Raising a lower bound a few operators at a time: 3 electrons in 3 orbitals of the radical cation of ketenimine with its C1–H5 bond stretched to 2.05 Å

C₂H₃N⁺, the radical cation of ketenimine (SMILES C=C=N, with its heavy atoms numbered from the left), with its C1–H5 bond stretched from 1.08 to 2.05 Å. We keep 3 electrons in 3 localized ROHF/6-31G* orbitals of the doublet, and freeze the other 18. Filled in the mean field: 1 = σ(C1–H5). Half filled: 2 = p(C1) − p(N). Empty: 3 = σ*(C1–H5).

Let a_p and b_p remove an up and a down electron from orbital p, and E_pq = a_p†a_q + b_p†b_q. Then H = Σ h_pq E_pq + ½ Σ (pq|rs) (E_pq E_rs − δ_qr E_ps) is defined by these rounded integrals, with h_pq = h_qp and (pq|rs) = (qp|rs) = (rs|pq). Any others are set to zero. That can drop small repulsion integrals. With that and the rounding, this H is only a model of the active space. Energies are in millihartree.
h11 = −1536, h22 = −1371, h33 = −1225, h13 = −157
(11|11) = 478, (11|22) = 377, (11|33) = 455, (22|22) = 479, (22|33) = 317, (33|33) = 531
(12|12) = 26, (13|13) = 153, (23|23) = 13
(11|13) = 48, (22|13) = 117, (33|13) = −55
(12|23) = 17

E₀ is the lowest energy of this finite-basis H for 3 electrons with total spin 1/2. ⟨H⟩ is linear in the moments γ_pq = ⟨E_pq⟩ and Γ(pq|rs) = ⟨E_pq E_rs⟩ − δ_qr γ_ps, the spin-free one- and two-electron reduced density matrices (RDMs). As H is real, we can take the state to be real, with γ_pq = γ_qp and Γ(pq|rs) = Γ(rs|pq) = Γ(qp|sr). Minimizing ⟨H⟩ over all values of the moments that meet a chosen set of necessary conditions is a semidefinite program, and gives a lower bound (the variational 2-RDM method, or bootstrap).

Our operators are the excitations E_pq, the triplet excitations M_pq = √6 b_p†a_q, the singlet pairs S_pq = b_q a_p + b_p a_q, the triplet pairs T_pq = √6 a_q a_p, the hole pairs S† and T†, and c_p = √2 a_p and c†. The square roots only clear fractions. Averaging a state over all directions of its spin leaves γ and Γ unchanged, so we always do so, for trial states too. Then γ and Γ determine the averages of our operators' products. Normal ordering gives
⟨M_pq†M_rs⟩ = 3δ_pr γ_qs − Γ(qp|rs) − 2Γ(qs|rp)
⟨S_pq†S_rs⟩ = Γ(pr|qs) + Γ(ps|qr)
⟨T_pq†T_rs⟩ = Γ(pr|qs) − Γ(ps|qr)
For holes, add 2δ_pq w_rs + 2δ_rs w_pq − δ_ps w_rq − δ_rq w_ps to each Γ(pq|rs), where w = δ − γ.

The N-representability conditions that we impose are:
- Sum rules, two for the number of electrons and one for the total spin: R = Σ γ_pp − 3, R_pq = Σ_r Γ(pq|rr) − 2γ_pq and V = Σ Γ(pq|qp) are zero.
- Box bounds: 0 ≤ γ_pp ≤ 2, 0 ≤ Γ(pp|qq) ≤ 4, and any other γ is within ±1 and Γ within ±2.
- ⟨A†A⟩ ≥ 0 for each single operator A above.
- The square O†O has ⟨O†O⟩ ≥ 0 for every real combination O of the operators in a chosen basis, so that their moment matrix ⟨A†B⟩ is positive semidefinite. It has a block for each type of operator, and the constant 1 counts as type E. Complete blocks give the P (S, T), Q (S†, T†) and G (E, M) conditions.

This H is small enough to diagonalize, so we do that first. To make a trial state, we take the main kets of the exact lowest state, and optimize and round their amplitudes. This trial state, which we don't normalize, gives an upper bound. In its kets, pq creates the singlet pair a_p†b_q† + a_q†b_p†, pp creates a_p†b_p†, and a lone p creates a_p†.
ψ = 50|11 2⟩ − 14|33 2⟩ + 7|23 1⟩
Its energy is U ≈ −3282.906, and its correlation energy, counted from its first ket, is 46. The orbitals hold 1.82, 1.00 and 0.18 electrons. By the gap we mean U minus the lower bound, and by a gain or loss a rise or fall of the lower bound. We also solve with complete blocks beforehand, and use that bound and E₀ to judge our progress and decide when to stop.

We start with an empty basis. The bound is then −4567.

At each step we look for single operators or small groups that would rule out the current minimizer, and shortlist them, mainly by cheap estimates that use ψ. We try each candidate by solving again, and keep the one that raises the bound most per operator. Those that we show or work through are picked afterwards: the winner, and a sample that favours large gains and violations. Choices are made before rounding, and ties or very near ties are broken arbitrarily. Gains, losses and computed bounds follow from the rounded gaps, so a very small gain or loss shows as zero. Moments, matrix entries, weights and other diagnostics are each rounded from unrounded values, so they can disagree in the last digits, or show as zero when small. Numbers are computed in floating point unless they are called proved. Proved bounds are rounded outwards, and the windows between them come from the printed numbers, as do percentages. By the minimizer we mean the optimal moments, taken near their analytic centre if they aren't unique.

The dual solution is a certificate: it writes ⟨H⟩ as the bound plus nonnegative terms, such as weighted squares. A term's slack is its value in ψ, so the slacks add up to the gap and show where the bound, or ψ, falls short. In a tight certificate, an operator's square can therefore have a large weight only if the operator nearly annihilates ψ. A certificate's split into squares isn't unique, so squares that we quote in different places can come from different splits. In tables, O combines the new operators, and perhaps some already in the basis, so that its square has a negative average at the minimizer.

Step 1. The gap is 1284. We try 22 candidates, and show 10.
Terms with most slack, taking at most one from each block: 234(2 − Γ(13|33)) has 460; 153(2 + Γ(13|13)) has 229; 110(2 + Γ(13|22)) has 210.
The off-diagonal moments that lower the minimizer's energy most, relative to ψ, are Γ(13|22) = −2 (−0.09 in ψ; coefficient 234 in ⟨H⟩, counting every term with this moment), γ13 = 1 (−0.09 in ψ; coefficient −314 in ⟨H⟩) and Γ(13|13) = −2 (−0.50 in ψ; coefficient 153 in ⟨H⟩).
add | O | ⟨O†O⟩ | in ψ | gain
E13, E31, E33 | E33 − 0.9 E13 − 0.8 E31 | −10 | 0.9 | 772
E31, E33 | E33 − 0.7 E31 | −3.2 | 1.3 | 322
M12, M23 | M12 − M23 | −12 | 0.5 | 68
M12, M32 | M12 − 0.8 M32 | −7.7 | 1.4 | 191
M13, M22, M33 | M13 + 0.8 M33 − 0.6 M22 | −16 | 1.0 | 490
M13, M31 | M13 − 0.6 M31 | −5.0 | 0.62 | 254
M21, M23 | M23 − 0.8 M21 | −12 | 1.8 | 314
S11, S13, S33 | S13 − S33 − 0.7 S11 | −17 | 0.9 | 919
S13, S33 | S13 − S33 | −8.0 | 0.16 | 534
S12†, S23† | S12† + 0.9 S23† | −8.2 | 0.52 | 199
We keep S11, S13 and S33. To see why S33 and S11 go together, note that S33|33 2⟩ = S11|11 2⟩. These kets have amplitudes −14 and 50 in ψ, so they cancel in S33 + 0.28 S11. Its square averages to 0 in ψ, against 0.28 for S33 alone. The new certificate has S11 in the square of S33 − 0.53 S13 + 0.28 S11, with weight 136, and its cross terms with S11 supply all of the coefficient 153 of Γ(13|13) in ⟨H⟩.

Step 2. The gap is 365. We try 22 candidates, and show 7.
Terms with most slack: 57(2 + Γ(13|22)) has 110; 34(2 + Γ(12|32)) has 68; 34(2 + Γ(12|23)) has 61.
The minimizer has Γ(12|12) = −2 (0.00 in ψ; coefficient 26 in ⟨H⟩). For A = S11† and B = S22†,
⟨A†A⟩ = 4 − 4γ11 + 2Γ(11|11) = 0
⟨A†B⟩ = 2Γ(12|12) = −4, ⟨B†B⟩ = 4 − 4γ22 + 2Γ(22|22) = 0.33
So O = A + B has ⟨O†O⟩ = −7.7, against 0.28 in ψ.
Adding S11† and S22† would constrain Γ(12|12), whose box-bound term has slack 52. They gain 51.
Other candidates:
add | O | ⟨O†O⟩ | in ψ | gain
E21, E23 | E23 + 0.9 E21 | −4.4 | 0.37 | 87
M12, M21, M23 | M12 − 0.7 M23 − 0.4 M21 | −11 | 0.9 | 146
M22, M31 | M22 − 0.8 M31 | −3.3 | 5.7 | 34
S22 | S13 + S22 | −7.9 | 0.02 | 142
S11†, S22†, S33† | S22† + 0.9 S11† + 0.5 S33† | −11 | 0.2 | 81
T12†, T23† | T12† + 0.7 T23† | −2.6 | 1.1 | 70
We keep S22, which takes a singlet pair from p(C1) − p(N).

Step 3. The gap is 223.2. We try 22 candidates, and show 8.
Terms with most slack: 69(2 + Γ(13|22)) has 132; 34(2 + Γ(12|23)) has 61.
The minimizer has Γ(12|23) = −2 (−0.20 in ψ; coefficient 34 in ⟨H⟩), Γ(13|22) = −2 (−0.09 in ψ; coefficient 234 in ⟨H⟩), γ22 = 0.94, γ33 = 0.15, Γ(11|33) = 0.15, Γ(13|31) = −0.09 and Γ(22|22) = 0.07. For O = M13 − 0.8 M22,
⟨O†O⟩ = [3γ33 − 2Γ(11|33) − Γ(13|31)] + 0.64[3γ22 − 3Γ(22|22)] + 1.6[2Γ(12|23) + Γ(13|22)] = 0.24 + 1.67 − 9.60 = −7.69, against 1.6 in ψ.
Adding M13 and M22 would constrain Γ(13|22) and Γ(12|23), whose box-bound terms have slack 132 + 61 = 193. They gain 85.6.
Other candidates:
add | O | ⟨O†O⟩ | in ψ | gain
E21, E23 | E23 + 0.9 E21 | −4.5 | 0.37 | 87.6
E22, E31 | E22 + 0.8 E31 | −1.0 | 2.0 | 44.8
M12, M32 | M12 − 0.8 M32 | −7.6 | 1.4 | 173.2
M31, M33 | M33 + 0.4 M31 | −1.6 | 0.67 | 44.9
S12, S23 | S23 + 0.9 S12 | −6.5 | 0.37 | 124.6
S12†, S23† | S12† + 0.9 S23† | −4.6 | 0.52 | 89.4
T12†, T23† | T12† + 0.7 T23† | −2.7 | 1.1 | 71.0
We keep M12 and M32. The new certificate has M32 in the square of M12 − 0.41 M32, with weight 46, and its cross terms with M32 supply 77 of the coefficient 234 of Γ(13|22) in ⟨H⟩.

Step 4. The gap is 50.0. We try 22 candidates, and show 8.
Slack in each block or other part of the certificate, leaving out any that rounds to zero: box bounds 10, single operators 10, M 19, S 11.
Terms with most slack: the square of M12 − 0.41 M32 with weight 46 has 19; the square of S33 + 0.52 S11 − 0.43 S13 + 0.43 S22 with weight 44 has 11; 4.5(2 − Γ(12|23)) has 10.
The minimizer has Γ(12|23) = 2 (−0.20 in ψ; coefficient 34 in ⟨H⟩), Γ(13|22) = −1.62 (−0.09 in ψ; coefficient 234 in ⟨H⟩), Γ(11|22) = 1.68, Γ(12|21) = −0.90, Γ(22|33) = 0 and Γ(23|32) = 0. For O = T23 − 0.7 T12,
⟨O†O⟩ = [Γ(22|33) − Γ(23|32)] + 0.49[Γ(11|22) − Γ(12|21)] − 1.4[Γ(12|23) − Γ(13|22)] = 0.00 + 1.26 − 5.07 = −3.81, against 1.7 in ψ.
Adding T12 and T23 gains 9.1.
Other candidates:
add | O | ⟨O†O⟩ | in ψ | gain
E13, E22, E31 | E13 + 0.9 E22 + 0.6 E31 | −3.8 | 0.76 | 17.5
E21, E23 | E23 − 0.7 E21 | −1.0 | 1.0 | 4.3
M13, M22 | M13 + 0.7 M22 | −1.9 | 2.6 | 4.1
M21 | M12 − 0.6 M21 | −1.0 | 1.2 | 8.4
S11†, S13† | S13† − 0.9 S11† | −2.6 | 0.37 | 13.1
S13†, S33† | S13† − 0.4 S33† | −0.80 | 0.39 | 12.4
c1†, c3† | c1† − 0.4 c3† | −0.17 | 0.40 | 3.9
We keep M21, which moves an electron from σ(C1–H5) to p(C1) − p(N) and flips its spin.

Step 5. The gap is 41.6. We try 22 candidates, and show 7.
The minimizer has Γ(12|23) = 2 (−0.20 in ψ; coefficient 34 in ⟨H⟩), γ13 = −0.814 (−0.09 in ψ; coefficient −314 in ⟨H⟩), γ11 = 1.77, γ33 = 0.259, Γ(11|22) = 1.71, Γ(12|21) = −0.97, Γ(13|22) = −1.54, Γ(22|33) = 0.20 and Γ(23|32) = −0.03. For O = M23 + 0.4 M21,
⟨O†O⟩ = [3γ33 − 2Γ(22|33) − Γ(23|32)] + 0.16[3γ11 − 2Γ(11|22) − Γ(12|21)] + 0.8[3γ13 − Γ(12|23) − 2Γ(13|22)] = 0.41 + 0.46 − 1.09 = −0.22, against 0.73 in ψ.
Adding M23 gains 1.6.
Other candidates:
add | O | ⟨O†O⟩ | in ψ | gain
E12, E32 | E12 − 0.8 E32 | −2.6 | 1.0 | 8.8
M11, M13 | M11 + 0.8 M13 | −2.7 | 0.58 | 10.4
M11, M13, M22 | M13 + 0.9 M11 + 0.5 M22 | −4.4 | 2.0 | 11.0
M11, M13, M31 | M11 + M13 − 0.3 M31 | −4.3 | 0.15 | 14.3
M31, M33 | M33 + 0.4 M31 | −1.3 | 0.67 | 13.6
T12, T23 | T23 − 0.7 T12 | −3.4 | 1.7 | 8.3
We keep M31 and M33. The new certificate has M31 in the square of M33 + 0.09 M31, with weight 33, and its cross terms with M31 supply −18 of the coefficient −110 of Γ(13|33) in ⟨H⟩.

Step 6. The gap is 27.97. We try 19 candidates, and show 10.
Terms with most slack: the square of M12 − 0.41 M32 − 0.07 M21 with weight 41 has 18; the square of S12† with weight 43 has 3.8.
(a) The minimizer has Γ(12|23) = −0.63 (−0.20 in ψ; coefficient 34 in ⟨H⟩) and Γ(13|13) = −0.62 (−0.50 in ψ; coefficient 153 in ⟨H⟩). For A = M13, B = M11, C = M22 and D = M31,
⟨A†A⟩ = 3γ33 − 2Γ(11|33) − Γ(13|31) = 0.66
⟨A†B⟩ = 3γ13 − 3Γ(11|13) = −0.14, ⟨B†B⟩ = 3γ11 − 3Γ(11|11) = 0.03
⟨A†C⟩ = −2Γ(12|23) − Γ(13|22) = 1.46, ⟨B†C⟩ = −Γ(11|22) − 2Γ(12|21) = 0.22, ⟨C†C⟩ = 3γ22 − 3Γ(22|22) = 2.97
⟨A†D⟩ = −3Γ(13|13) = 1.86, ⟨B†D⟩ = −3Γ(11|13) = 0.25, ⟨C†D⟩ = −2Γ(12|23) − Γ(13|22) = 1.46, ⟨D†D⟩ = 3γ11 − 2Γ(11|33) − Γ(13|31) = 5.30
So O = A + 0.6B − 0.4C − 0.3D has ⟨O†O⟩ = −0.67, against 0.30 in ψ.
Adding M11, M13 and M22 gains 22.86, and separately they gain 0.56, 0.65 and 0.13.
(b) The minimizer has Γ(12|23) = −0.63 (−0.20 in ψ; coefficient 34 in ⟨H⟩), Γ(11|22) = 1.76, Γ(12|21) = −0.99, Γ(13|22) = −0.21, Γ(22|33) = 0.22 and Γ(23|32) = 0.02. For O = S23 + 0.7 S12,
⟨O†O⟩ = [Γ(22|33) + Γ(23|32)] + 0.49[Γ(11|22) + Γ(12|21)] + 1.4[Γ(12|23) + Γ(13|22)] = 0.24 + 0.38 − 1.18 = −0.56, against 0.19 in ψ.
Adding S12 and S23 gains 1.08, though neither helps alone. The new minimizer satisfies this square mainly by moving Γ(12|23) from −0.63 to 0.04.
(c) The minimizer has Γ(12|23) = −0.63 (−0.20 in ψ; coefficient 34 in ⟨H⟩). For A = S12† and B = S23†,
⟨A†A⟩ = 2 − γ11 − γ22 + Γ(11|22) + Γ(12|21) = 0
⟨A†B⟩ = −γ13 + Γ(12|23) + Γ(13|22) = −0.70, ⟨B†B⟩ = 2 − γ22 − γ33 + Γ(22|33) + Γ(23|32) = 1.01
So O = A + 0.5B has ⟨O†O⟩ = −0.45, against 0.13 in ψ.
Adding S12† and S23† gains 1.95.
Gains from other candidates: E12 and E32 → 0.73; E21 and E23 → 0.33; M11 → 0.56; M11 and M13 → 0.65; M13 → 0.65; M13 and M22 → 12.37; S13† and S33† → 0.61.
We keep M11, M13 and M22.

Step 7. The gap is 5.11. We try 12 candidates, and show 6.
The minimizer has Γ(13|31) = −0.124 (−0.02 in ψ; coefficient 153 in ⟨H⟩), γ33 = 0.243 (0.18 in ψ), γ11 = 1.807, γ13 = −0.110, Γ(11|33) = 0.174, Γ(13|33) = 0.068 and Γ(33|33) = 0.21. For O = S13† − 0.1 S33†,
⟨O†O⟩ = [2 − γ11 − γ33 + Γ(11|33) + Γ(13|31)] + 0.01[4 − 4γ33 + 2Γ(33|33)] − 0.2[2Γ(13|33) − 2γ13] = 0.000 + 0.034 − 0.071 = −0.037, against 0.0032 in ψ.
Adding S13† and S33† gains 0.18.
Other candidates:
add | O | ⟨O†O⟩ | in ψ | gain
E13, E22, E31 | E13 + 0.3 E31 + 0.2 E22 | −0.076 | 0.013 | 0.64
E13, E31 | E13 + 0.3 E31 | −0.027 | 0.020 | 0.09
S11†, S13†, S33† | S11† − 0.4 S13† + 0.3 S33† | −0.27 | <0.001 | 1.31
S11†, S22†, S33† | S11† + 0.5 S22† + 0.3 S33† | −0.40 | 0.001 | 1.81
S11†, S33† | S11† + 0.3 S33† | −0.20 | 0.001 | 0.53
We keep S11†, S22† and S33†. Note that S11†|33 2⟩ = S33†|11 2⟩. These kets have amplitudes −14 and 50 in ψ, so they cancel in S11† + 0.28 S33†. Its square averages to 0 in ψ, against 0.28 for S11† alone. The new certificate has S33† in the square of S11† + 0.47 S22† + 0.31 S33†, with weight 10, and its cross terms with S33† supply 5.8 of the coefficient 13 of Γ(23|23) in ⟨H⟩.

Step 8. The gap is 3.30. We try 4 candidates.
Terms with most slack: the square of M13 − 0.29 M31 + 0.26 M11 − 0.18 M22 + … with weight 63 has 2.2.
As a check, we then solve for each operator not yet in block S†, with these gains: S12† → 0.00; S13† → 1.41; S23† → 0.00.
The same check in block M gives only gains that round to zero.
The best of these is also the best of our candidates. We keep S13†, which puts a singlet pair into σ(C1–H5) and σ*(C1–H5). Note that S13†|23 1⟩ = 0.5 S33†|11 2⟩. These kets have amplitudes 7 and 50 in ψ, so they cancel in S13† − 0.07 S33†. Its square averages to 0 in ψ, against 0.018 for S13† alone. The new certificate has S13† in the square of S13† − 0.17 S11† − 0.14 S22† − 0.12 S33†, with weight 29.

With 16 operators added, the bound is −3284.799 and the gap is 1.893. We stop here, because little is left to gain in this way.

Gains from completing one block: E → 0.128; M → 0.000; S → 0.000; S† → 0.154; T → 0.000; T† → 0.000.
Completing every block, which gives all of P, Q and G, would leave a gap of 1.722. Adding the T1 and T2 conditions as well, ⟨O†O + OO†⟩ ≥ 0 for every cubic O, would leave 0.007.

To see which of the first 7 choices still matter, we take each out of the final basis in turn:
operators | gain when added | loss if removed now
S11, S13, S33 | 919 | 92.2
S22 | 142 | 1.28
M12, M32 | 173.2 | 0.000
M21 | 8.4 | 0.000
M31, M33 | 13.6 | 15.59
M11, M13, M22 | 22.86 | 24.81
S11†, S22†, S33† | 1.81 | 3.22

Call an orbital full if it holds over 1.5 electrons in ψ, empty if under 0.5, and otherwise half-full. This is what the bound loses when a whole class of operators is taken out of the basis, leaving aside the constant and any linear operators:
block | takes electrons from | puts them into | operators | loss
M | full | full | 1 | 0.782
M | half-full | full | 1 | 0.000
M | empty | full | 1 | 24.31
M | full | half-full | 1 | 0.000
M | half-full | half-full | 1 | 24.81
M | full | empty | 1 | 15.59
M | half-full | empty | 1 | 0.000
M | empty | empty | 1 | 0.685
S | full, full | – | 1 | 16.94
S | empty, full | – | 1 | 90.3
S | half-full, half-full | – | 1 | 1.28
S | empty, empty | – | 1 | 81.4
S† | – | full, full | 1 | 3.04
S† | – | empty, full | 1 | 1.41
S† | – | half-full, half-full | 1 | 1.91
S† | – | empty, empty | 1 | 2.87

For a proof in whole numbers, we take the conditions that we chose, and leave out operators or split blocks wherever that loses little. We then search for whole numbers near their sum-of-squares certificate for 20⟨H⟩, by lattice reduction and simulated annealing, having found nothing good enough for 4⟨H⟩ or 10⟨H⟩. Each Gram matrix Z below is given by its lower triangle. It is positive semidefinite, since in Gaussian elimination every pivot is positive, and so Σ Z_AB ⟨A†B⟩ ≥ 0.

M13: 1378
M31: −388 110
M11: 221 −65 56
M22: −237 67 −39 41
M33: −139 43 −33 26 40
Pivots: 1378, 0.75, 10, 0.14, 1.4

S13: 3333
S33: −1684 881
S22: 170 32 538
S11: −262 142 25 24
Pivots: 3333, 30, 68, 0.33

S13†: 719
S22†: 0 146
S11†: −109 105 102
S33†: −95 33 41 21
Pivots: 719, 146, 10, 0.16

Sum rules: −21063 R + 4514 R11 + 4340 R13 + 2948 R22 + 3444 R33 + 182 V
Subtract the averages of all these from 20⟨H⟩. For example, these coefficients of 20⟨H⟩ split as follows:
γ13: −6280 = 1584 (M) + 816 (S†) − 8680 (sum rules)
Γ(11|13): 1920 = −936 (M) − 1048 (S) − 436 (S†) + 4340 (sum rules)
Γ(12|21): 520 = 156 (M) + 364 (sum rules)
Γ(12|23): 680 = 680 (M)
Γ(13|13): 3060 = 2328 (M) + 568 (S) + 164 (S†)
Γ(13|22): 4680 = 340 (M) + 4340 (sum rules)
The remainder is −65703 + 415Γ(22|22), which by the box bounds is at least −65703.
So E₀ ≥ −65703/20. The computed bound was −3284.799, so this shorter proof gives up 0.351.

With the trial state, we have proved −3285.150 ≤ E₀ ≤ −3282.905, a window of 2.245, or 4.9% of ψ's correlation energy. Our earlier diagonalization gave E₀ ≈ −3282.912, so the lower bound is off by 2.238 and the upper by 0.007.